A moment hierarchy for Cu₉Cr₉ as a sawtooth ring of 9 triangles

Sites 1, 3, 5, 7, 9, 11, 13, 15, 17 are Cu²⁺ (s = 1/2); sites 2, 4, 6, 8, 10, 12, 14, 16, 18 are Cr³⁺ (s = 3/2). H = Σ J Sᵢ·Sⱼ over 27 bonds (model values, cm⁻¹):
J = −20 on 1–3, 1–17, 3–5, 5–7, 7–9, 9–11, 11–13, 13–15, 15–17
J = 10 on the path 1–2–…–18, 1–18
It has 1.3×10⁸ states and 18 site symmetries. Enclose its ground-state energy E₀.

Bounds are rounded outwards (lower ones down, upper ones up). Gaps and percentages come from the printed bounds.

Luttinger–Tisza. As a matrix, J + diag(μ) ⪰ 0 for μ = 84.8 on {1,3,5,7,9,11,13,15,17} and 9 on {2,4,6,8,10,12,14,16,18}. Then H + ½Σ μSᵢ² is a sum of squares, and E₀ ≥ −½Σ μ s(s+1) = −½(9×84.8×0.75 + 9×9×3.75) ≥ −438.08. With s² instead, unentangled states have ⟨H⟩ ≥ −186.53.

Or split H into solvable pieces and their symmetry images, and add up the minima. S(A) sums the spins on the sites A:
  10 S₁·S(2,18) ≥ −10×(1/2)×(3 + 1) = −20 [9 images]
  −20 S₁·S₃ ≥ −20×(1/2)×(1/2) = −5; likewise S₁·S₁₇, S₃·S₅, S₅·S₇, S₇·S₉, S₉·S₁₁, S₁₁·S₁₃, S₁₃·S₁₅ and S₁₅·S₁₇
So E₀ ≥ −9×20 − 9×5 = −225. Luttinger–Tisza's optimum would make 10 S₁·S(2,18) ≈ −34, below its minimum.

Matrix-product states of spin 9 keeping 10, 30 and 100 multiplets (1 s) certify E₀ ≤ −214.96, −215.042 and −215.043. From below, minimize ⟨H⟩ over moments that obey ⟨O†O⟩ ≥ 0 for O in a growing span of operators, and two commutator conditions that any ground state meets. Quadratics are Sᵢ·Sⱼ, Sᵢ×Sⱼ and the symmetric traceless tensors SᵢᵃSⱼᵇ (also with i = j). Gaps are relative to the best trial energy, −215.043:
  the identity and the 18 spins, which is Luttinger–Tisza with the best μ (13 moments, <0.1 s): E₀ ≥ −436.87, gap 103%
  + quadratics on the 27 bonds (93 moments, <0.1 s): E₀ ≥ −223.71, gap 4.0%
  + quadratics on 63 pairs within distance 2 (311 moments, 0.2 s): E₀ ≥ −216.26, gap 0.57%
  + quadratics on all 153 pairs (645 moments, 1 s): E₀ ≥ −215.79, gap 0.35%
  + ⟨[H, Sᵢ·Sⱼ×Sₖ]⟩ = 0 (645 moments, 1 s): E₀ ≥ −215.65, gap 0.28%
  + ⟨[O†, [H, O]]⟩ ≥ 0 (645 moments, 4 s): E₀ ≥ −215.47, gap 0.20%
  + Sᵢ(Sⱼ·Sₖ) and Sᵢ·Sⱼ×Sₖ on connected sites (1352 moments, 6 s): E₀ ≥ −215.109, gap 0.031%
So −11.9505 ≤ E₀/18 ≤ −11.9468. Entanglement gains at least −186.53 + 215.043 = 28.513 cm⁻¹, and the enclosure's width, 0.066, is 0.23% of that.

The quadratics gain 221.08 in reaching −215.79. That bound falls to −218.06 (1% of the gain lost) without Sᵢ·Sⱼ, falls to −219.55 (2% of the gain lost) without Sᵢ×Sⱼ and barely changes without the tensors.

Uncertified mean ⟨Sᵢ·Sⱼ⟩ in the last relaxation (trial state in brackets), for 117 of the 153 pairs:
  distance 1: −0.97 (−0.97) on 18 pairs like 1–2, 0.22 (0.22) on 9 pairs like 1–3
  distance 2: −0.65 (−0.65) on 18 pairs like 1–4, 0.18 (0.18) on 9 pairs like 1–5, 2.16 (2.16) on 9 pairs like 2–4
  distance 3: −0.58 (−0.58) on 18 pairs like 1–6, 0.16 (0.16) on 9 pairs like 1–7
  distance 4: −0.56 (−0.56) on 18 pairs like 1–8
  distance 5: −0.55 (−0.55) on 9 pairs like 1–10
The pieces' gap of 4.6% arises as the trial state's unrounded correlations give 10 S₁·S(2,18) ≈ −19.47 against −20 and −20 S₁·S₃ ≈ −4.42 against −5.

With ⟨H⟩ at most the trial energy, quadratics and commutators certify that in any ground state ⟨Sᵢ·Sⱼ⟩, averaged over the 9 pairs like 1–3, is in [0.21, 0.23], out of [−0.75, 0.25]. Likewise 85.4 ≤ S(S+1) ≤ 91, so the total spin is 9. As no loop is frustrated, Lieb–Mattis agrees.